# A lower bound from local energies: two B–C σ bonds of the molecule C₂H₇B (SMILES CBC) with its C1–B and B–C3 bonds stretched to 1.85 Å

The molecule C₂H₇B (SMILES CBC, with its heavy atoms numbered from the left), with its C1–B and B–C3 bonds stretched from 1.57 to 1.85 Å. We keep 4 electrons in 4 atom-centred combinations of RHF/cc-pVDZ orbitals, and freeze the other 20. They are 1 = sp(C1→B), 2 = sp(B→C1), 3 = sp(B→C3), 4 = sp(C3→B). Only the Coulomb integrals (pp|qq) and the larger exchange integrals (pq|pq) are kept, and the mean field of the others is included in h. Off-diagonal elements of h that are smaller than 20 millihartree are dropped.

H = Σ h_pq E_pq + ½ Σ (pq|rs) (E_pq E_rs − δ_qr E_ps), where E_pq = a†_p↑ a_q↑ + a†_p↓ a_q↓. It is defined by these rounded integrals, in units of 5 millihartree, with h_pq = h_qp and (pq|rs) = (qp|rs) = (rs|pq). Any others are zero.
h11 = −273, h22 = −290, h33 = −290, h44 = −273, h12 = −56, h14 = −5, h23 = −12, h34 = −56
(11|11) = 149, (11|22) = 83, (11|33) = 58, (11|44) = 40, (22|22) = 124, (22|33) = 97, (22|44) = 58, (33|33) = 124, (33|44) = 83, (44|44) = 149
(23|23) = 9

Proved bounds are rounded outwards, and the gaps between them come from the printed numbers. Means, estimates and other approximate numbers below are rounded one at a time, so a list of them can miss its exact total in the last digit, and one that shows as zero may just be small. The bounds and gains that are used to compare choices come from unrounded coefficients, so a proof with rounded ones can differ from them. Choices that are combined are tuned again together, so their gains do not simply add.

The aim is to bound the lowest energy E with two up and two down electrons from below, using only a guess at the sizes of the ground state's amplitudes.

## A trial state

For an upper bound use a Gutzwiller state ψ. Start from the determinant with these molecular orbitals, given as unnormalized combinations of orbitals 1 to 4:
two electrons in each of (50, 34, 1, −1) and (−1, 1, 34, 50)
Expand it in occupations of the original orbitals, and multiply each term by g_p for every doubly occupied p, with g = (0.6, 1, 1, 0.6).
Let z1 be the number of electrons in orbital 1 minus one, m1 its up electrons minus its down electrons, and so on. Summing exactly over the determinants of ψ gives, after rounding,
⟨z⟩ ≈ (0.10, −0.10, −0.10, 0.10)
⟨z²⟩ ≈ (0.38, 0.38, 0.38, 0.38)
The off-diagonal elements of h contribute −216.417 to its energy and the rest of H −674.778, both rounded up, so E ≤ −891.19.

## One square for each pair of determinants

Choose any positive number u_I for each determinant I. If H connects I and J by the element t, take the vector v = u_J |I⟩ ± u_I |J⟩, with the sign of t. The nonnegative operator |t| v v†/(u_I u_J) has that same element, and has |t| u_J/u_I and |t| u_I/u_J on its diagonal. Subtracting one of these for every such pair leaves a diagonal operator, with the values
e_I = H_II − Σ_J |H_IJ| u_J/u_I, summed over J ≠ I.
So E is at least the lowest of these local energies, which is Barta's inequality. The off-diagonal elements of H are the h_pq, for an electron that moves between p and q, and the exchange integrals (pq|pq), for two opposite spins that change places or a pair that moves. Measure the local energies from −716, the lowest H_II, and write a determinant by what each orbital holds.

Taking every u = 1 gives Gershgorin's bound.

The lowest local energies are those of these determinants, and of any with the same sum:
|↑↓↓↑⟩: 0 − 4·56 = −224
|↑↓↑↓⟩: 9 − 4·56 − 2·12 − 2·5 − 9 = −258
|20↑↓⟩: 35 − 4·56 − 12 − 5 = −206
So E ≥ −716 − 258 = −974. The mean local energy, weighted by u², is about −103.33.
That mean is the energy of u itself when the signs are ignored, so no choice of u can give a bound above it.

## Improving the guess

Raising u for a determinant raises its own local energy and lowers its neighbours'. So u should grow where the local energy is lowest. Take u to be a product of factors g^f, like a Jastrow factor, where each f is a simple function of the occupations. These are the families to try:
- each orbital's charge: z1, z2, z3, z4
- Gutzwiller factors: z1², z2², z3², z4²
- spins across the strong hops: m1 m2, m3 m4
- charges across the strong hops: z1 z2, z3 z4
- both ends of a strong hop charged: z1² z2², z3² z4²
- other pairs of charges: z1 z3, z1 z4, z2 z3, z2 z4
- other coupled spins: m1 m4, m2 m3
A family is promising if it accounts for much of the variation in the local energy. So each round shows the share of its variance, weighted by u², that a least-squares fit gains from the family. But the bound depends only on the lowest local energies, so a family helps only if it tells those determinants from their neighbours. The last column is the lowest local energy with that family added, when all the g are tuned to make it highest (computed, not proved). We take the best by that column, for up to four rounds. After each choice we tune the g with a preference for values near 1, round them, and then adjust them in steps of 0.01 to raise the bound. That preference, as well as the rounding, can leave the bound below the value in the table.

## Round 1

| family | share of the variance | lowest local energy |
| --- | --- | --- |
| each orbital's charge | 4% | −258.0 |
| Gutzwiller factors | 20% | −218.6 |
| spins across the strong hops | 43% | −211.1 |
| charges across the strong hops | 39% | −227.0 |
| both ends of a strong hop charged | 0% | −224.5 |
| other pairs of charges | 75% | −238.1 |
| other coupled spins | 5% | −239.5 |

Take spins across the strong hops. Tuning, rounding and adjusting the g gives
u = 0.85^(m1 m2) · 0.85^(m3 m4)

The lowest local energies are those of these determinants, and of any with the same sum, where the ratios are shown rounded:
|↑↓↑↓⟩: 9 − 224·0.8500 − 34·0.7225 − 9·0.5220 ≈ −210.66
|20↑↓⟩: 35 − 112·1.17647 − 129·0.85000 ≈ −206.41
|0202⟩: 95 − 224·1.17647 − 43·1.00000 ≈ −211.53
So E ≥ −716 − 211.53 = −927.53. The mean local energy, weighted by u², is about −120.60.

## Round 2

| family | share of the variance | lowest local energy |
| --- | --- | --- |
| each orbital's charge | 4% | −211.1 |
| Gutzwiller factors | 4% | −201.3 |
| charges across the strong hops | 42% | −197.2 |
| both ends of a strong hop charged | 0% | −197.2 |
| other pairs of charges | 56% | −199.2 |
| other coupled spins | 5% | −206.1 |

Take charges across the strong hops. Tuning, rounding and adjusting the g gives
u = 0.56^(m1 m2) · 0.55^(m3 m4) · 0.65^(z1 z2) · 0.64^(z3 z4)

The lowest local energies are those of these determinants, and of any with the same sum, where the ratios are shown rounded:
|↑↑↓↓⟩: 9 − 34·3.2468 − 9·10.5414 ≈ −196.26
|↑↓02⟩: 35 − 112·1.16364 − 112·0.86154 − 17·0.35840 ≈ −197.91
|20↑↓⟩: 35 − 112·1.161 − 112·0.859 − 17·0.358 ≈ −197.33
So E ≥ −716 − 197.92 = −913.92. The mean local energy, weighted by u², is about −167.16.

## Round 3

| family | share of the variance | lowest local energy |
| --- | --- | --- |
| each orbital's charge | 25% | −190.4 |
| Gutzwiller factors | 10% | −195.3 |
| both ends of a strong hop charged | 1% | −197.2 |
| other pairs of charges | 16% | −195.3 |
| other coupled spins | 6% | −196.8 |

Take each orbital's charge. Tuning, rounding and adjusting the g gives
u = 0.56^(m1 m2) · 0.56^(m3 m4) · 0.67^(z1 z2) · 0.67^(z3 z4) · 1.03^(z1) · 0.97^(z2) · 0.97^(z3) · 1.03^(z4)

The lowest local energies are those of these determinants, and of any with the same sum, where the ratios are shown rounded:
|↑↑↓↓⟩: 9 − 34·3.1888 − 9·10.1683 ≈ −190.93
|20↑↓⟩: 35 − 112·1.12673 − 56·0.88752 − 56·0.78713 − 17·0.37520 ≈ −191.35
|0202⟩: 95 − 112·1.27043 − 112·1.12673 − 34·0.44890 − 9·0.20151 ≈ −190.56
So E ≥ −716 − 191.36 = −907.36. The mean local energy, weighted by u², is about −168.33.

## Round 4

| family | share of the variance | lowest local energy |
| --- | --- | --- |
| Gutzwiller factors | 12% | −186.4 |
| both ends of a strong hop charged | 1% | −190.0 |
| other pairs of charges | 19% | −179.9 |
| other coupled spins | 8% | −189.7 |

Take other pairs of charges. Tuning, rounding and adjusting the g gives
u = 0.55^(m1 m2) · 0.55^(m3 m4) · 0.69^(z1 z2) · 0.69^(z3 z4) · 1.08^(z1) · 0.93^(z2) · 0.93^(z3) · 1.08^(z4) · 1.44^(z1 z3) · 1.6^(z1 z4) · 1.21^(z2 z3) · 1.45^(z2 z4)

The lowest local energies are those of these determinants, and of any with the same sum, where the ratios are shown rounded:
|↑↓↓↑⟩: 0 − 112·0.92567 − 112·0.68639 ≈ −180.55
|↑↓↑↓⟩: 9 − 112·0.926 − 112·0.686 − 24·0.250 − 10·0.189 − 9·0.092 ≈ −180.26
|20↑↓⟩: 35 − 112·1.08 − 56·0.86 − 56·0.74 − 12·0.26 − 5·0.26 ≈ −179.98
So E ≥ −716 − 180.56 = −896.56. The mean local energy, weighted by u², is about −175.25.

## Where the slack is

The bound is about 5.37 below the upper bound. In ψ the squares account for 4.32 of that, and local energies above the lowest for 1.05. A perfect u would make all the local energies equal, and give about −893.43 (computed, not proved), which is the lowest energy if every off-diagonal element of H is made negative. The rest of the way to E is the price of ignoring the signs, which can't all be favourable around every loop of moves.

## Result

So −896.56 ≤ E ≤ −891.19 is proved for this Hamiltonian. The window is 5.37 wide (about 27 millihartree). Diagonalizing in floating point gives E ≈ −891.56, which isn't part of the proof.

# The same method for two B–C σ bonds of the molecule C₂H₇B (SMILES CBC) with its C1–B and B–C3 bonds stretched to 2.20 Å

The molecule C₂H₇B (SMILES CBC, with its heavy atoms numbered from the left), with its C1–B and B–C3 bonds stretched from 1.57 to 2.20 Å. We keep 4 electrons in 4 atom-centred combinations of RHF/cc-pVDZ orbitals, and freeze the other 20. They are 1 = sp(C1→B), 2 = sp(B→C1), 3 = sp(B→C3), 4 = sp(C3→B). Only the Coulomb integrals (pp|qq) and the larger exchange integrals (pq|pq) are kept, and the mean field of the others is included in h. Off-diagonal elements of h that are smaller than 20 millihartree are dropped.

H = Σ h_pq E_pq + ½ Σ (pq|rs) (E_pq E_rs − δ_qr E_ps), where E_pq = a†_p↑ a_q↑ + a†_p↓ a_q↓. It is defined by these rounded integrals, in units of 5 millihartree, with h_pq = h_qp and (pq|rs) = (qp|rs) = (rs|pq). Any others are zero.
h11 = −241, h22 = −272, h33 = −272, h44 = −241, h12 = −35, h23 = −14, h34 = −35
(11|11) = 136, (11|22) = 70, (11|33) = 49, (11|44) = 33, (22|22) = 116, (22|33) = 89, (22|44) = 49, (33|33) = 116, (33|44) = 70, (44|44) = 136
(23|23) = 8

The aim is to bound the lowest energy E with two up and two down electrons from below, using only a guess at the sizes of the ground state's amplitudes.

## A trial state

For an upper bound use a Gutzwiller state ψ. Start from the determinant with these molecular orbitals, given as unnormalized combinations of orbitals 1 to 4:
two electrons in each of (20, 12, 1, −1) and (−1, 1, 12, 20)
Expand it in occupations of the original orbitals, and multiply each term by g_p for every doubly occupied p, with g = (0.45, 1, 1, 0.45).
Summing exactly over the determinants of ψ gives, after rounding,
⟨z⟩ ≈ (0.07, −0.07, −0.07, 0.07)
⟨z²⟩ ≈ (0.32, 0.32, 0.32, 0.32)
The off-diagonal elements of h contribute −131.895 to its energy and the rest of H −635.518, both rounded up, so E ≤ −767.41.

## One square for each pair of determinants

The off-diagonal elements of H are the h_pq, for an electron that moves between p and q, and the exchange integrals (pq|pq), for two opposite spins that change places or a pair that moves. Measure the local energies from −674, the lowest H_II, and write a determinant by what each orbital holds.

Taking every u = 1 gives Gershgorin's bound.

The lowest local energies are those of these determinants, and of any with the same sum:
|↑↓↓↑⟩: 0 − 4·35 = −140
|↑↓↑↓⟩: 8 − 4·35 − 2·14 − 8 = −168
|20↑↓⟩: 49 − 4·35 − 14 = −105
So E ≥ −674 − 168 = −842. The mean local energy, weighted by u², is about −44.22.

## Improving the guess

Take u to be a product of factors g^f, like a Jastrow factor, where each f is a simple function of the occupations. These are the families to try:
- each orbital's charge: z1, z2, z3, z4
- Gutzwiller factors: z1², z2², z3², z4²
- spins across the strong hops: m1 m2, m2 m3, m3 m4
- charges across the strong hops: z1 z2, z2 z3, z3 z4
- both ends of a strong hop charged: z1² z2², z2² z3², z3² z4²
- other pairs of charges: z1 z3, z1 z4, z2 z4
The last column is the lowest local energy with that family added, when all the g are tuned to make it highest (computed, not proved).

## Round 1

| family | share of the variance | lowest local energy |
| --- | --- | --- |
| each orbital's charge | 2% | −168.0 |
| Gutzwiller factors | 36% | −129.7 |
| spins across the strong hops | 38% | −117.5 |
| charges across the strong hops | 27% | −134.9 |
| both ends of a strong hop charged | 7% | −130.3 |
| other pairs of charges | 77% | −168.0 |

Take spins across the strong hops. Tuning, rounding and adjusting the g gives
u = 0.79^(m1 m2) · 0.95^(m2 m3) · 0.8^(m3 m4)

The lowest local energies are those of these determinants, and of any with the same sum, where the ratios are shown rounded:
|↑↓↓↑⟩: 0 − 70·0.8421 − 70·0.8316 ≈ −117.16
|↑↓↑↓⟩: 8 − 70·0.7600 − 70·0.7505 − 28·0.6004 − 8·0.3994 ≈ −117.74
|0202⟩: 96 − 70·1.2658 − 70·1.2500 − 28·1.0526 − 8·1.0000 ≈ −117.58
So E ≥ −674 − 117.75 = −791.75. The mean local energy, weighted by u², is about −60.57.

## Round 2

| family | share of the variance | lowest local energy |
| --- | --- | --- |
| each orbital's charge | 2% | −117.5 |
| Gutzwiller factors | 11% | −113.8 |
| charges across the strong hops | 36% | −105.9 |
| both ends of a strong hop charged | 0% | −107.8 |
| other pairs of charges | 59% | −103.9 |

Take other pairs of charges. Tuning, rounding and adjusting the g gives
u = 0.71^(m1 m2) · 0.97^(m2 m3) · 0.71^(m3 m4) · 2.09^(z1 z3) · 4.23^(z1 z4) · 2.09^(z2 z4)

The lowest local energies are those of these determinants, and of any with the same sum, where the ratios are shown rounded:
|↑↓↓↑⟩: 0 − 140·0.73196 ≈ −102.47
|↑↓↑↓⟩: 8 − 140·0.6887 − 28·0.4890 − 8·0.2541 ≈ −104.14
|20↑↓⟩: 49 − 35·1.4520 − 35·1.3662 − 35·0.7332 − 35·0.6876 − 14·0.3397 ≈ −104.12
So E ≥ −674 − 104.15 = −778.15. The mean local energy, weighted by u², is about −89.46.

## Round 3

| family | share of the variance | lowest local energy |
| --- | --- | --- |
| each orbital's charge | 16% | −97.7 |
| Gutzwiller factors | 29% | −102.3 |
| charges across the strong hops | 29% | −102.3 |
| both ends of a strong hop charged | 18% | −101.8 |

Take each orbital's charge. Tuning, rounding and adjusting the g gives
u = 0.68^(m1 m2) · 0.97^(m2 m3) · 0.67^(m3 m4) · 1.99^(z1 z3) · 3.54^(z1 z4) · 1.99^(z2 z4) · 1.05^(z1) · 0.95^(z2) · 0.95^(z3) · 1.05^(z4)

The lowest local energies are those of these determinants, and of any with the same sum, where the ratios are shown rounded:
|↑↓↑↓⟩: 8 − 35·0.729 − 35·0.718 − 35·0.597 − 35·0.588 − 28·0.442 − 8·0.208 ≈ −98.16
|2020⟩: 96 − 70·1.4746 − 70·1.1894 − 28·0.2603 − 8·0.0638 ≈ −98.28
|0220⟩: 158 − 70·1.8454 − 70·1.8183 ≈ −98.46
So E ≥ −674 − 98.46 = −772.46. The mean local energy, weighted by u², is about −91.04.

## Round 4

| family | share of the variance | lowest local energy |
| --- | --- | --- |
| Gutzwiller factors | 55% | −96.5 |
| charges across the strong hops | 55% | −96.5 |
| both ends of a strong hop charged | 41% | −97.1 |

Take Gutzwiller factors. Tuning, rounding and adjusting the g gives
u = 0.62^(m1 m2) · 0.62^(m3 m4) · 1.95^(z1 z3) · 3.36^(z1 z4) · 1.95^(z2 z4) · 1.05^(z1) · 0.95^(z2) · 0.95^(z3) · 1.05^(z4) · 1.36^(z1²) · 0.82^(z2²) · 0.81^(z3²) · 1.36^(z4²)

The lowest local energies are those of these determinants, and of any with the same sum, where the ratios are shown rounded:
|↑↓↓↑⟩: 0 − 35·0.7642 − 35·0.7549 − 35·0.6256 − 35·0.6179 ≈ −96.69
|↑↓↑↓⟩: 8 − 35·0.7642 − 35·0.7549 − 35·0.6256 − 35·0.6179 − 28·0.2553 − 8·0.1478 ≈ −97.02
|0220⟩: 158 − 70·1.83139 − 70·1.80905 ≈ −96.83
So E ≥ −674 − 97.03 = −771.03. The mean local energy, weighted by u², is about −92.25.

## Where the slack is

The bound is about 3.62 below the upper bound. In ψ the squares account for 2.22 of that, and local energies above the lowest for 1.40. A perfect u would make all the local energies equal, and give about −768.38 (computed, not proved), which is the lowest energy if every off-diagonal element of H is made negative. The rest of the way to E is the price of ignoring the signs, which can't all be favourable around every loop of moves.

## Result

So −771.03 ≤ E ≤ −767.41 is proved for this Hamiltonian. The window is 3.62 wide (about 18 millihartree). Diagonalizing in floating point gives E ≈ −767.78, which isn't part of the proof.

# The same method for 4 electrons in 4 orbitals of the molecule C₂H₇B (SMILES CBC) with its C1–B and B–C3 bonds stretched to 4.00 Å

The molecule C₂H₇B (SMILES CBC, with its heavy atoms numbered from the left), with its C1–B and B–C3 bonds stretched from 1.57 to 4.00 Å. We keep 4 electrons in 4 atom-centred combinations of RHF/cc-pVDZ orbitals, and freeze the other 20. They are 1 = sp(B), 2 = sp(C1), 3 = sp(C3), 4 = p(B). Only the Coulomb integrals (pp|qq) and the larger exchange integrals (pq|pq) are kept, and the mean field of the others is included in h. Off-diagonal elements of h that are smaller than 20 millihartree are dropped.

H = Σ h_pq E_pq + ½ Σ (pq|rs) (E_pq E_rs − δ_qr E_ps), where E_pq = a†_p↑ a_q↑ + a†_p↓ a_q↓. It is defined by these rounded integrals, in units of 5 millihartree, with h_pq = h_qp and (pq|rs) = (qp|rs) = (rs|pq). Any others are zero.
h11 = −238, h22 = −160, h33 = −160, h44 = −197, h12 = −6, h13 = −6, h24 = 5, h34 = −5
(11|11) = 100, (11|22) = 31, (11|33) = 31, (11|44) = 87, (22|22) = 110, (22|33) = 18, (22|44) = 30, (33|33) = 110, (33|44) = 30, (44|44) = 94
(14|14) = 15

The aim is to bound the lowest energy E with two up and two down electrons from below, using only a guess at the sizes of the ground state's amplitudes.

## A trial state

For an upper bound use a Gutzwiller state ψ. Start from the determinant with these molecular orbitals, given as unnormalized combinations of orbitals 1 to 4:
two electrons in each of (19, 20, 20, 0) and (0, −20, 20, 3)
Expand it in occupations of the original orbitals, and multiply each term by g_p for every doubly occupied p, with g = (0.85, 0.05, 0.05, 1).
Summing exactly over the determinants of ψ gives, after rounding,
⟨z⟩ ≈ (0.81, −0.01, −0.01, −0.80)
⟨z²⟩ ≈ (0.81, 0.03, 0.03, 0.80)
The off-diagonal elements of h contribute −8.11 to its energy and the rest of H −548.12, both rounded up, so E ≤ −556.23.

## One square for each pair of determinants

The off-diagonal elements of H are the h_pq, for an electron that moves between p and q, and the exchange integrals (pq|pq), for two opposite spins that change places or a pair that moves. Measure the local energies from −554, the lowest H_II, and write a determinant by what each orbital holds.

Taking every u = 1 gives Gershgorin's bound.

The lowest local energies are those of these determinants, and of any with the same sum:
|2↑↓0⟩: 0 − 15 − 2·6 − 2·5 = −37
|↑↓↓↑⟩: 11 − 4·6 − 4·5 = −33
|↑↑↓↓⟩: 26 − 15 − 2·6 − 2·5 = −11
So E ≥ −554 − 37 = −591. The mean local energy, weighted by u², is about 50.67.

## Improving the guess

Take u to be a product of factors g^f, like a Jastrow factor, where each f is a simple function of the occupations. These are the families to try:
- each orbital's charge: z1, z2, z3, z4
- Gutzwiller factors: z1², z2², z3², z4²
- spins across the strong hops: m1 m2, m1 m3, m2 m4, m3 m4
- charges across the strong hops: z1 z2, z1 z3, z2 z4, z3 z4
- both ends of a strong hop charged: z1² z2², z1² z3², z2² z4², z3² z4²
- other pairs of charges: z1 z4, z2 z3
- other coupled spins: m1 m4
The last column is the lowest local energy with that family added, when all the g are tuned to make it highest (computed, not proved).

## Round 1

| family | share of the variance | lowest local energy |
| --- | --- | --- |
| each orbital's charge | 18% | −33.1 |
| Gutzwiller factors | 73% | −19.0 |
| spins across the strong hops | 10% | −36.4 |
| charges across the strong hops | 33% | −27.7 |
| both ends of a strong hop charged | 44% | −28.0 |
| other pairs of charges | 16% | −33.0 |
| other coupled spins | 0% | −37.0 |

Take Gutzwiller factors. Tuning, rounding and adjusting the g gives
u = 1.96^(z1²) · 0.35^(z2²) · 0.35^(z3²) · 1.91^(z4²)

The lowest local energies are those of these determinants, and of any with the same sum, where the ratios are shown rounded:
|2↑↓0⟩: 0 − 15·1.000 − 12·0.179 − 10·0.183 ≈ −18.98
|↑↓↓↑⟩: 11 − 24·0.6860 − 20·0.6685 ≈ −18.83
|↑02↓⟩: 118 − 12·5.600 − 10·5.457 − 15·1.000 ≈ −18.77
So E ≥ −554 − 18.98 = −572.98. The mean local energy, weighted by u², is about 18.28.

## Round 2

| family | share of the variance | lowest local energy |
| --- | --- | --- |
| each orbital's charge | 82% | −6.4 |
| spins across the strong hops | 0% | −17.3 |
| charges across the strong hops | 1% | −16.9 |
| both ends of a strong hop charged | 0% | −16.8 |
| other pairs of charges | 1% | −16.9 |
| other coupled spins | 0% | −17.3 |

Take each orbital's charge. Tuning, rounding and adjusting the g gives
u = 1.28^(z1²) · 0.28^(z2²) · 0.28^(z3²) · 1.31^(z4²) · 1.49^(z1) · 0.99^(z2) · 0.99^(z3) · 0.69^(z4)

The lowest local energies are those of these determinants, and of any with the same sum, where the ratios are shown rounded:
|2↑↓0⟩: 0 − 15·0.21445 − 12·0.14534 − 10·0.14897 ≈ −6.45
|↑↓↓↑⟩: 11 − 12·0.5394 − 10·0.5263 − 12·0.2381 − 10·0.2556 ≈ −6.15
|↑02↓⟩: 118 − 6·6.88 − 5·6.71 − 6·3.04 − 5·3.26 − 15·1.00 ≈ −6.37
So E ≥ −554 − 6.46 = −560.46. The mean local energy, weighted by u², is about −3.40.

## Round 3

| family | share of the variance | lowest local energy |
| --- | --- | --- |
| spins across the strong hops | 4% | −6.1 |
| charges across the strong hops | 0% | −5.4 |
| both ends of a strong hop charged | 4% | −6.1 |
| other pairs of charges | 0% | −5.4 |
| other coupled spins | 4% | −6.1 |

Take charges across the strong hops. Tuning, rounding and adjusting the g gives
u = 1.47^(z1²) · 0.29^(z2²) · 0.29^(z3²) · 1.49^(z4²) · 1.47^(z1) · 1.01^(z3) · 0.67^(z4) · 1.23^(z1 z2) · 1.23^(z1 z3) · 1.23^(z2 z4) · 1.23^(z3 z4)

The lowest local energies are those of these determinants, and of any with the same sum, where the ratios are shown rounded:
|2↑↓0⟩: 0 − 15·0.208 − 6·0.110 − 6·0.109 − 5·0.106 − 5·0.105 ≈ −5.49
|↑↓↓↑⟩: 11 − 6·0.51 − 6·0.50 − 5·0.53 − 5·0.52 − 6·0.24 − 6·0.24 − 5·0.24 − 5·0.23 ≈ −5.54
|0↑↓2⟩: 72 − 15·4.814 − 6·0.236 − 6·0.233 − 5·0.239 − 5·0.236 ≈ −5.40
So E ≥ −554 − 5.54 = −559.54. The mean local energy, weighted by u², is about −4.19.

## Round 4

| family | share of the variance | lowest local energy |
| --- | --- | --- |
| spins across the strong hops | 4% | −5.4 |
| both ends of a strong hop charged | 5% | −5.4 |
| other pairs of charges | 0% | −5.4 |
| other coupled spins | 4% | −5.4 |

None of these beats the previous table's best by more than 2 millihartree, so stop.

## Where the slack is

The bound is about 3.31 below the upper bound. In ψ the squares account for 2.58 of that, and local energies above the lowest for 0.72. Rounding accounts for the remaining 0.01. A perfect u would make all the local energies equal, and give about −558.99 (computed, not proved), which is the lowest energy if every off-diagonal element of H is made negative. The rest of the way to E is the price of ignoring the signs, which can't all be favourable around every loop of moves.

## Result

So −559.54 ≤ E ≤ −556.23 is proved for this Hamiltonian. The window is 3.31 wide (about 17 millihartree). Diagonalizing in floating point gives E ≈ −558.98, which isn't part of the proof.